Six quantum particles joined as a chain of six: bounds from springs

Six distinguishable particles of mass 1, except that numbers 1 and 6 have mass 10, move in the three-dimensional continuum at zero total momentum. They are bonded along 12, 23, 34, 45, 56, and H = Σpᵢ²/2mᵢ + Σ_bonds v(r), with ħ = 1. Bound the ground-state energy E for v = ln r and v = r.

Bounds are rounded outwards (lower ones down, upper ones up), and the constants in their formulas in the safe direction. Percentages come from the printed numbers.

If the kinetic energy is at least Σap², with each p conjugate to its bond, then E is at least the sum of the lowest levels e(a) of ap² + v. The naive split divides each particle's 1/2m equally among its bonds. Any springs kr²/2 on the bonds give a split that wastes nothing: if their ground state has ⟨r²⟩ = (3/2)D on a bond, then a = kD²/2 and p = Σₗ⟨rₗ·r⟩pₗ/⟨r²⟩ (optimized Hall–Post). In the tables D, a and e are rounded down in turn, and sums count each bond of a row. For k = 1 the normal modes' z = ω² solve (10z² − 31z + 12)(10z³ − 51z² + 54z − 2) = 0, and are 0.0384, 0.453, 1.44, 2.65, 3.63, so Σω = ΣD ≈ 5.60.
bonds | naive a | D | a
12, 56 | 1/20 + 1/4 = 3/10 | 0.92052 | 0.42367
23, 45 | 1/4 + 1/4 = 1/2 | 1.24829 | 0.77911
34 | 1/4 + 1/4 = 1/2 | 1.26094 | 0.79498

For v = ln r, scaling gives e(a) ≥ 1.04433 + (ln a)/2. The best springs obey k ∝ 1/D, solved by iteration (0.04 s) and rounded.
bond | naive e | e at k = 1 | tuned k | D | a | e
12 (×2) | 0.4423 | 0.61492 | 1 | 0.95251 | 0.45363 | 0.64909
23 (×2) | 0.6977 | 0.91952 | 0.61 | 1.56106 | 0.74325 | 0.89596
34 | 0.6977 | 0.92961 | 0.58 | 1.63683 | 0.77697 | 0.91815
Summing over bonds gives E ≥ 2.9777 (naive), 3.99849 (k = 1) and 4.00825 (tuned k). Parabolas α + 0.491 kr²/2 that touch v lie above it, so envelope theory gives Σα + (3/2)Σω ≤ 0.0450 + 7.1384 × √0.491, and E ≤ 5.0470. A Gaussian with variances sD has ⟨H⟩ ≤ 1.7846/s + 2.5 ln s + 2.4672, so E ≤ 4.1245 at s = 0.714. Write it as exp(−ρ²/4s). Any function of this hyperradius ρ sees at most −0.47590∇² + 5 ln ρ − 4.1325 in 15 dimensions, the operator that reproduces those terms, so E ≤ 4.0971. On a tree, a product of two-body ground states has no cross terms, so E ≤ 2 e(11/20) + 3 e(1) ≤ 4.6239, as e(1) ≤ 1.04434. A sum of 50 Gaussians reaches 4.0333 (12 s).
Thus 4.00825 ≤ E ≤ 4.0333. Relative to ⟨T⟩ = 2.5, the three splits fall short by 42%, 1.4% and 1.0%, and the envelope misses by 41%. Tuning the springs closes 28% of the gap left at k = 1.

For v = r, scaling gives e(a) ≥ 2.3381 a^(1/3). The best springs obey k ∝ 1/√D, solved by iteration (0.04 s) and rounded.
bond | naive e | e at k = 1 | tuned k | D | a | e
12 (×2) | 1.565 | 1.75605 | 1 | 0.93317 | 0.43540 | 1.77211
23 (×2) | 1.855 | 2.15144 | 0.83 | 1.35818 | 0.76553 | 2.13886
34 | 1.855 | 2.16595 | 0.82 | 1.38732 | 0.78910 | 2.16059
Summing over bonds gives E ≥ 8.695 (naive), 9.98093 (k = 1) and 9.98253 (tuned k). Parabolas α + 0.799 kr²/2 that touch v lie above it, so envelope theory gives Σα + (3/2)Σω ≤ 3.523 + 7.888 × √0.799, and E ≤ 10.574. A Gaussian with variances sD has ⟨H⟩ ≤ 1.9720/s + 8.6821 √s, so E ≤ 10.0113 at s = 0.591. Functions of its hyperradius see at most −0.52587∇² + 2.2794 ρ in 15 dimensions, so E ≤ 10.0040. On a tree, a product of two-body ground states has no cross terms, so E ≤ 2 e(11/20) + 3 e(1) ≤ 10.8457, as e(1) ≤ 2.33811. A sum of 50 Gaussians reaches 9.9884 (2.9 s).
Thus 9.98253 ≤ E ≤ 9.9884. Relative to the best upper bound, the three splits fall short by 13%, 0.075% and 0.059%, and the envelope misses by 5.9%. Tuning the springs closes 21% of the gap left at k = 1.